Bounds on the spin states of two spin-3/2 ions joined by a ligand at 105°

The cluster has eight orbitals and 10 electrons, with model parameters in eV:
- ions A and B: orbitals d₁, d₂ and d₃ at ε = −4.6; U = 4, J = 0.6
- ligand L: orbitals x and y at ε = −6; U = 3, J = 0.6
Each atom has Σ εᵢnᵢ + U Σ nᵢ↑nᵢ↓, plus Kanamori's (U − 5J/2)nᵢnⱼ − 2J Sᵢ·Sⱼ + J(c†ᵢ↑c†ᵢ↓cⱼ↓cⱼ↑ + h.c.) for each pair of its orbitals. The hopping −t Σσ (c†ᵢσ cⱼσ + h.c.) has t = 1.19 for A(d₁)–L(x); t = −1.19 for B(d₁)–L(x); t = 0.91 for A(d₁)–L(y) and B(d₁)–L(y); t = 0.1 for A(d₁)–B(d₁).

E(S) is this finite model's lowest energy with total spin S, measured from −26.4 eV, the rounded minimum without hopping. Which spin is lowest, and how much of the Hilbert space does a proof need?

Bounds are rounded outwards (lower ones down, upper ones up, after a tiny safety margin that can shift even round values). Unless stated otherwise, differences and percentages come from the printed numbers.

Write n(s) for an atom with n electrons and spin s. The atomic multiplets used below are
- A and B: 2(1) at −7; 2(0) at −5.8; 3(3/2) at −7.2; 3(1/2) at −5.4; 4(1) at −2.2; 4(0) at −1
- L: 2(1) at −10.8; 2(0) at −9.6 and −8.4; 3(1/2) at −12; 4(0) at −12

Sort the states of spin S into classes by the multiplet on each atom, merging classes that differ by a symmetry of the bond pattern. If a state's parts have lengths xₖ, then ⟨H⟩ ≥ Σ fₖxₖ² − 2Σ τₖₗxₖxₗ, where fₖ is class k's atomic energy and τₖₗ, for l < k, is the norm of the hopping between two classes. So this comparison matrix's lowest eigenvalue bounds E(S) from below. H also conserves the parity of the electron count in each of {A(d₁), L(x), L(y), B(d₁)}, A(d₂), A(d₃), B(d₂) and B(d₃), so each parity sector can have its own matrix, and E(S) is at least the least of their bounds. Numerically a lowest state lies in (even, odd, odd, odd, odd) for S = 0 and 3. There the matrix has 13 classes for S = 0 and three classes for S = 3. Hopping within a class lowers f by the amount shown.

class | A L B | f | τ to earlier rows, S = 0 | τ to earlier rows, S = 3 | x² at the bound, S = 0 | true weight
1 | 3(3/2) 4(0) 3(3/2) | 0 | – | – | 0.796 | 0.859
2 | 3(1/2) 4(0) 3(1/2) | 3.6 | – | no such state | 0.002 | 0.00002
3 | 4(1) 3(1/2) 3(3/2) | 5 | 2.12 to 1, 0.0333 within | 2.12 to 1, 0.100 within | 0.165 | 0.133
4 | 4(1) 4(0) 2(1) | 5.2 | 0.163 to 1, 0.115 to 2, 1.73 to 3 | no such state | 0.023 | 0.004
5 | 4(1) 3(1/2) 3(1/2) | 6.8 | 2.12 to 2, 0.0943 to 3, 1.22 to 4, 0.0333 within | no such state | 0.005 | 0.0004
6 | 4(0) 4(0) 2(0) | 7.6 | 0.200 to 2 | no such state | 0.00002 | <10⁻⁵
7 | 4(0) 3(1/2) 3(1/2) | 8 | 2.12 to 2, 0.100 to 5, 2.12 to 6, 0.100 within | no such state | 0.0002 | <10⁻⁵
8 | 4(1) 2(1) 4(1) | 11.2 | 1.22 to 3, 1.73 to 5 | 2.12 to 3 | 0.003 | 0.001
9 | 4(1) 2(0) 4(1) | 12.4 | 1.73 to 3, 1.22 to 5 | no such state | 0.003 | 0.002
10 | 4(1) 2(1) 4(0) | 12.4 | 1.50 to 5, 1.50 to 7 | no such state | 0.0001 | <10⁻⁵
11 | 4(1) 2(0) 4(1) | 13.6 | 1.73 to 3, 1.22 to 5 | no such state | 0.003 | 0.0002
12 | 4(0) 2(0) 4(0) | 14.8 | 2.12 to 7 | no such state | <10⁻⁵ | <10⁻⁵
13 | 4(0) 2(0) 4(0) | 16 | 2.12 to 7 | no such state | <10⁻⁵ | <10⁻⁵

With their entries unrounded, the matrices' lowest eigenvalues are at least −0.9916 and −0.8368. Next, keep all states below a cut in f. Alone they give an upper bound. Keeping their coupling to the rest, whose own block is replaced by floors from its comparison matrix, gives a lower bound. For S = 0 the cuts keep 1, 1, 86, 441 and 739 of 1176 states. The last row is a verified diagonalization, and the others took 19 s in all.

method | E(0) | E(1) | E(2) | E(3)
classes by charge alone | ≥ −1.8586 | ≥ −1.8667 | ≥ −1.4902 | ≥ −0.8590
classes by multiplet | ≥ −1.0938 | ≥ −2.0820 | ≥ −1.6634 | ≥ −0.8590
classes by multiplet and parity | ≥ −0.9916 | ≥ −1.3581 | ≥ −1.2849 | ≥ −0.8368
cut at 1 eV | [−0.992, 0.001] | [−1.359, 0.001] | [−1.285, 0.001] | [−0.837, 0.001]
cut at 3 eV | [−0.992, 0.001] | [−1.359, 0.001] | [−1.285, 0.001] | [−0.837, 0.001]
cut at 6 eV | [−0.943, −0.795] | [−0.999, −0.792] | [−0.889, −0.785] | [−0.8177, −0.7740]
cut at 10 eV | [−0.8439, −0.7972] | [−0.8397, −0.7935] | [−0.8310, −0.7858] | [−0.8177, −0.7740]
cut at 16 eV | [−0.8439, −0.8438] | [−0.8397, −0.8396] | [−0.8310, −0.8309] | [−0.8177, −0.8176]
all states | [−0.84390, −0.84389] | [−0.83964, −0.83963] | [−0.83097, −0.83096] | [−0.81762, −0.81761]

For S = 0 the multiplet bound in the sector shown misses the last row's upper end by 0.14771 eV, or 18% of |E(0)|, which measures the gain from hopping. Making the true state's couplings between classes all negative accounts for 0.2% of the unrounded slack; that part is interference around loops of classes. Finer classes needn't help: for S = 1 and 2, splitting the charge classes by multiplet lowers the bound. The ground state is a singlet, and the triplet is 4.25 to 4.27 meV higher. Given its upper bound, the rows down to the cut at 10 eV already exclude the other spins shown. Comparing the bounds by multiplet and parity with each other would wrongly favour S = 1. Successive intervals from S = 0 are in the ratio 1 : 2.04 : 3.13, where a Heisenberg coupling gives 1 : 2 : 3 and pure double exchange gives equal ones.

With every hopping scaled, the bound by multiplet and parity and a numerical eigenvector give these brackets.

factor | E(0) | E(1) | E(2) | E(3) | width/|E(0)|
0.25 | [−0.0575, −0.0563] | [−0.0585, −0.0562] | [−0.0584, −0.0559] | [−0.05604, −0.05567] | 2.1%
0.5 | [−0.235, −0.222] | [−0.254, −0.221] | [−0.254, −0.220] | [−0.2212, −0.2183] | 5.9%
1.5 | [−2.352, −1.767] | [−4.312, −1.755] | [−3.186, −1.729] | [−1.739, −1.688] | 33%
2 | [−4.904, −2.903] | [−8.165, −2.880] | [−5.491, −2.830] | [−2.829, −2.738] | 69%